A spin-1 Coulomb problem with Rashba coupling, in a Zeeman field

In effective atomic units, H = ½p² + 0.2(S_xp_y − S_yp_x) − 0.05S_z − 1/r, with spin-1 matrices S. Enclose E, the lowest level with J_z = L_z + S_z = 1 and odd parity in z, in the 3D continuum.

Bounds, including intermediate ones, are rounded outwards (lower ones down, upper ones up), and each ε up to which W ≥ 0 is proved is rounded down. Gaps and percentages come from the printed numbers.

Without the attraction, H₀ has the lowest band ½p² − √((0.2p_y)² + (0.2p_x)² + 0.05²). At its minimum the spin lies along the field, and the energy is E₀ = −0.05.

Absorbing the coupling into a matrix gauge field costs at most (0.04 + 0.04)/2, so the diamagnetic inequality in z > 0 gives E ≥ −0.125 − 0.04 − 0.05 = −0.215. Giving 0.36p² to the attraction puts its lowest level in this sector, n = 2, at −0.125/0.72. Then the band of H₀ − 0.36p² starts at −0.2²/0.56 − 0.28·0.05²/0.08 ≥ −0.0802. Together, E ≥ −0.2539. From above, the trial function r e^(−λr) with nℓ, m, spin = 2p, 0, +1 has ⟨H⟩ = 0.5λ² − 0.5λ − 0.05, and λ = 0.5 gives E ≤ −0.175.

To prove E ≥ ε, show that H − ε has no negative eigenvalue. For a share t of the kinetic energy, write H − ε = [t(p² + λ²)/2 − 1/r] + W. The bracket is diagonal in the Sturmians, which are Coulomb functions with the common exponent λ and ⟨1/r⟩ = 1. Its entries are tλn − 1, with n = radial nodes + ℓ + 1, so only the first few are negative. If W ≥ 0, then W ≥ WP(PWP)⁻¹PW for any projector P (Aronszajn), and with P on a few Sturmians that leaves a finite matrix. For one function φ, with w = ⟨s, Wφ⟩ on each Sturmian s, the determinant changes sign, so that one negative eigenvalue is lifted, if ⟨φ, Wφ⟩ + Σw²/(tλn − 1) < 0. Sturmians left out of a table have w = 0.

Take t = 0.69, λ = 0.6 and ε = −0.203. Then the band of H₀ − 0.345p² starts at −0.2²/0.62 − 0.31·0.05²/0.08 ≥ −0.07421. That is at least ε + tλ²/2 = −0.0788, so W ≥ 0. For the single Sturmian φ with nℓ, m, spin = 2p, 0, +1,
  Wφ = [0.372/r + 0.023 + 0.2(S_xp_y − S_yp_x) − 0.05S_z]φ.
The table has each operator's element between s and φ at λ = 1. By scaling, w is their sum with the weights 0.023/0.6 ≈ 0.038333, 0.2 and −0.05/0.6 ≈ −0.083333, plus 0.372 for s = φ.
s (nℓ, m, spin) | overlap | S_xp_y − S_yp_x | S_z | w | tλn − 1 | w²/(tλn − 1)
2p, 0, +1 | 2 | 0 | 2 | 0.2820 | −0.172 | −0.4623
3p, 0, +1 | −1 | 0 | −1 | 0.04500 | 0.242 | 0.008368
3d, 1, 0 | 0 | −1 | 0 | −0.2000 | 0.242 | 0.1653
The last column and ⟨φ, Wφ⟩ = 0.2820 add up to −0.0066 < 0. That lifts the bracket's only negative entry, so E ≥ −0.203.

A mixture φ = Σ c·s does better, at t = 0.66, λ = 0.6 and ε = −0.19. Then the band of H₀ − 0.33p² starts at −0.2²/0.68 − 0.34·0.05²/0.08 ≥ −0.06945. That covers ε + tλ²/2 = −0.0712. With ⟨X⟩ for ⟨s, Xφ⟩ at λ = 0.6,
  w = ⟨s, Wφ⟩ = 0.204·n·c + 0.01⟨1⟩ + 0.2⟨S_xp_y − S_yp_x⟩ − 0.05⟨S_z⟩.
s (nℓ, m, spin) | c | ⟨1⟩ | ⟨S_xp_y − S_yp_x⟩ | ⟨S_z⟩ | w | tλn − 1 | w²/(tλn − 1)
2p, 0, +1 | 15 | 53.33 | −4.000 | 53.33 | 3.187 | −0.208 | −48.83
3p, 0, +1 | −2 | −35.00 | 0 | −35.00 | 0.1760 | 0.188 | 0.16
3d, 1, 0 | 4 | 20.000 | −17.681 | 0 | −0.8882 | 0.188 | 4.196
4p, 0, +1 | 0 | 5.2705 | 1.2649 | 5.2705 | 0.04216 | 0.584 | 0.0030
4d, 1, 0 | 0 | −8.165 | 2.449 | 0 | 0.4082 | 0.584 | 0.29
4f, 2, −1 | 1 | 6.667 | −6.928 | −6.667 | −0.1696 | 0.584 | 0.049
4f, 0, +1 | 1 | 6.667 | −3.795 | 6.667 | −0.2097 | 0.584 | 0.075
5d, 1, 0 | 0 | 0 | 0.5850 | 0 | 0.1170 | 0.98 | 0.014
5f, 2, −1 | 0 | −2.357 | 0 | 2.357 | −0.1414 | 0.98 | 0.020
5f, 0, +1 | 0 | −2.357 | 0 | −2.357 | 0.09428 | 0.98 | 0.0091
5g, 1, 0 | 0 | 0 | −2.616 | 0 | −0.5232 | 0.98 | 0.28
Here Σ cw = 43.52 and the last column sums to −43.73. Their total is negative, so E ≥ −0.19.

Now P takes all Sturmians with n ≤ N. The upper bound is Rayleigh–Ritz's in the same shells, with its own λ, and both are checked in interval arithmetic.
N | functions | λ | t | lower | upper | gap/binding | seconds, given λ
2 | 1 | 0.6 | 0.69 | −0.203 | −0.175 | 0.20 | 0.009
3 | 3 | 0.55 | 0.72 | −0.1901 | −0.1870 | 0.022 | 0.009
4 | 7 | 0.55 | 0.71 | −0.188826 | −0.18863 | 0.0014 | 0.009
6 | 19 | 0.55 | 0.718 | −0.18875362 | −0.18875308 | 3.9e-6 | 0.01
8 | 37 | 0.55 | 0.71 | −0.1887534576 | −0.1887534564 | 8.6e-9 | 0.01
The binding energy obeys 0.1387534564 ≤ E₀ − E ≤ 0.1387534576, and relative gaps use its lower end. The earlier lower bounds fall short of the best upper one by 19% (diamagnetic inequality), 47% (shared kinetic energy), 10% (one-function projection) and 0.90% (mixture).

Perturbation theory from −1/8 adds −0.05 at first order, and −0.02 (ℓ = 2) at second order. Its total, −0.19500, is below the best lower bound by 4.5% of the binding energy.

At N = 4 and λ = 0.55, a small t leaves more Sturmians with tλn < 1, and a large t makes W ≥ 0 fail sooner:
t | 1/(tλ) | W ≥ 0 is proved up to ε = | lower
0.07 | 26.0 | −0.0606 | none found
0.2 | 9.09 | −0.0803 | none found
0.4 | 4.55 | −0.1126 | −0.1914
0.71 | 2.56 | −0.1855 | −0.188826
0.85 | 2.14 | −0.2666 | −0.2667

The best Ritz function's moments (uncertified), with the first trial's in brackets, are ⟨1/r⟩ ≈ 0.258 (0.250), ⟨r⟩ ≈ 4.81 (5.00), ⟨S_xp_y − S_yp_x⟩ ≈ −0.148 (0) and ⟨S_z⟩ ≈ 0.899 (1.00). The weights of ℓ = 1, 2 and 3 are 0.8992, 0.0915 and 0.0089, with the rest at higher ℓ.

Other levels, bounded the same way:
sector | level | lower | upper | level − E ≥ | ≤
J_z = 1, even in z | 1 | −0.56853 | −0.56851 | −0.37978 | −0.37975
J_z = 0, even in z | 1 | −0.53893 | −0.53890 | −0.35018 | −0.35014
J_z = 2, even in z | 1 | −0.20135 | −0.20134 | −0.01260 | −0.01258

The sector's lowest level of H + gS_z is concave in g, and its slope is the mean ⟨S_z⟩. So the chords between lower bounds at ±g and E ≤ −0.1887534564 enclose that mean.
g | lower at g | lower at −g | mean ≥ | ≤
0.01 | −0.1798448873 | −0.1978134134 | 0.890 | 0.906
0.002 | −0.1869585372 | −0.1905544018 | 0.8974 | 0.9005
0.0002 | −0.1885736901 | −0.1889332854 | 0.89883 | 0.89915